Bazley's projection for a perturbed oscillator in five dimensions

(a) A particle in five dimensions has H = −∇² + V with V = V₀ + P, V₀ = 4r² and P = 1/(2(r² + 4)) (ħ²/2m = 1). E₀ is its lowest energy with angular momentum ℓ = 1. Bound E₀ from below using only matrix elements of 1/P.
(b) As in (a), with P = 12/(r² + 4).

Bounds are rounded outwards (lower ones down, upper ones up). Gaps and percentages come from the rounded numbers as printed.

(a) Writing ψ = rYf(r), with Y a spherical harmonic, makes f a radial function in 7 dimensions, with ∇²f = f″ + 6f′/r and weight r⁶.

With V₀ alone the levels are eₙ = 2(4n + 7), so E₀ ≥ 14. As P > 0, Cauchy–Schwarz gives P ≥ Σ|φᵢ⟩(M⁻¹)ᵢⱼ⟨φⱼ| over the first few eigenfunctions, with Mᵢⱼ = (φᵢ, φⱼ/P). This leaves all other levels unmoved. Here 1/P = 2r² + 8. In units of ‖φ₀‖², integrals are averages over e^(−2r²), with ⟨rⁿ⁺²⟩/⟨rⁿ⟩ = (n + 7)/4.

Start with φ₀ = e^(−r²):
  M₀₀ = ⟨8 + 2r²⟩ = 8 + 7/2 = 23/2
The lowest level moves to 14 + 2/23 = 324/23, which is under e₁ = 22 and so bounds E₀.

Add φ₁ = (1 − 4r²/7)e^(−r²), of energy 22 and squared norm 2/7:
  M₀₁ = ⟨8 − 18r²/7 − 8r⁴/7⟩ = 8 − 9/2 − 9/2 = −1
  M₁₁ = ⟨8 − 50r²/7 + 16r⁴/49 + 32r⁶/49⟩ = 8 − 25/2 + 9/7 + 99/14 = 27/7
On this span the operator is diag(e) + M⁻¹diag(‖φ‖²) = [[8552/607, 4/607], [14/607, 13400/607]]. Its characteristic equation 607E² − 21952E + 188792 = 0 has no root below 14.08894, which is under e₂ = 30 and so bounds E₀.

Upper bound. Take f = (4 + r²)φ with φ = e^(−7r²/6), where the prefactor cancels the denominator of P. Averaging over the normalized φ², ⟨rⁿ⁺²⟩/⟨rⁿ⟩ = 3(n + 7)/14, so ⟨r²⟩ = 3/2, ⟨r⁴⟩ = 81/28 and ⟨r⁶⟩ = 2673/392. Then
  norm = ⟨r⁴ + 8r² + 16⟩ = 81/28 + 12 + 16 = 865/28
  kinetic = ⟨49r⁶/9 + 308r⁴/9 + 484r²/9⟩ = 297/8 + 99 + 242/3 = 5203/24
  potential = ⟨4r⁶ + 32r⁴ + 129r²/2 + 2⟩ = 2673/98 + 648/7 + 387/4 + 2 = 42845/196
and E₀ ≤ (5203/24 + 42845/196)/(865/28) < 14.09351.

So 14.08894 ≤ E₀ ≤ 14.09351, a gap of 5.1% of the shift that P causes (0.0890). Numerically (uncertified) E₀ ≈ 14.089040. On the same scale the lower bounds 14.00000, 14.08695 and 14.08894 miss it by 100%, 2.3% and 0.11%, and the upper by 5.0%.

(b) With V₀ alone the levels are eₙ = 2(4n + 7), so E₀ ≥ 14. Here 1/P = r²/12 + 1/3.

Start with φ₀ = e^(−r²):
  M₀₀ = ⟨1/3 + r²/12⟩ = 1/3 + 7/48 = 23/48
The lowest level moves to 14 + 48/23 = 370/23, which is under e₁ = 22 and so bounds E₀.

Add φ₁ = (1 − 4r²/7)e^(−r²), of energy 22 and squared norm 2/7:
  M₀₁ = ⟨1/3 − 3r²/28 − r⁴/21⟩ = 1/3 − 3/16 − 3/16 = −1/24
  M₁₁ = ⟨1/3 − 25r²/84 + 2r⁴/147 + 4r⁶/147⟩ = 1/3 − 25/48 + 3/56 + 33/112 = 9/56
On this span the operator is diag(e) + M⁻¹diag(‖φ‖²) = [[9794/607, 96/607], [336/607, 14458/607]]. Its characteristic equation 607E² − 24252E + 233228 = 0 has no root below 16.1237, which is under e₂ = 30 and so bounds E₀.

Upper bound. Take f = (4 + r²)φ with φ = e^(−9r²/8), where the prefactor cancels the denominator of P. Averaging over the normalized φ², ⟨rⁿ⁺²⟩/⟨rⁿ⟩ = 2(n + 7)/9, so ⟨r²⟩ = 14/9, ⟨r⁴⟩ = 28/9 and ⟨r⁶⟩ = 616/81. Then
  norm = ⟨r⁴ + 8r² + 16⟩ = 28/9 + 112/9 + 16 = 284/9
  kinetic = ⟨81r⁶/16 + 63r⁴/2 + 49r²⟩ = 77/2 + 98 + 686/9 = 3829/18
  potential = ⟨4r⁶ + 32r⁴ + 76r² + 48⟩ = 2464/81 + 896/9 + 1064/9 + 48 = 23992/81
and E₀ ≤ (3829/18 + 23992/81)/(284/9) = 82445/5112 < 16.1278.

So 16.1237 ≤ E₀ ≤ 16.1278, a gap of 0.19% of the shift that P causes (2.12). Numerically (uncertified) E₀ ≈ 16.12493. On the same scale the lower bounds 14.0000, 16.0869 and 16.1237 miss it by 100%, 1.8% and 0.058%, and the upper by 0.14%.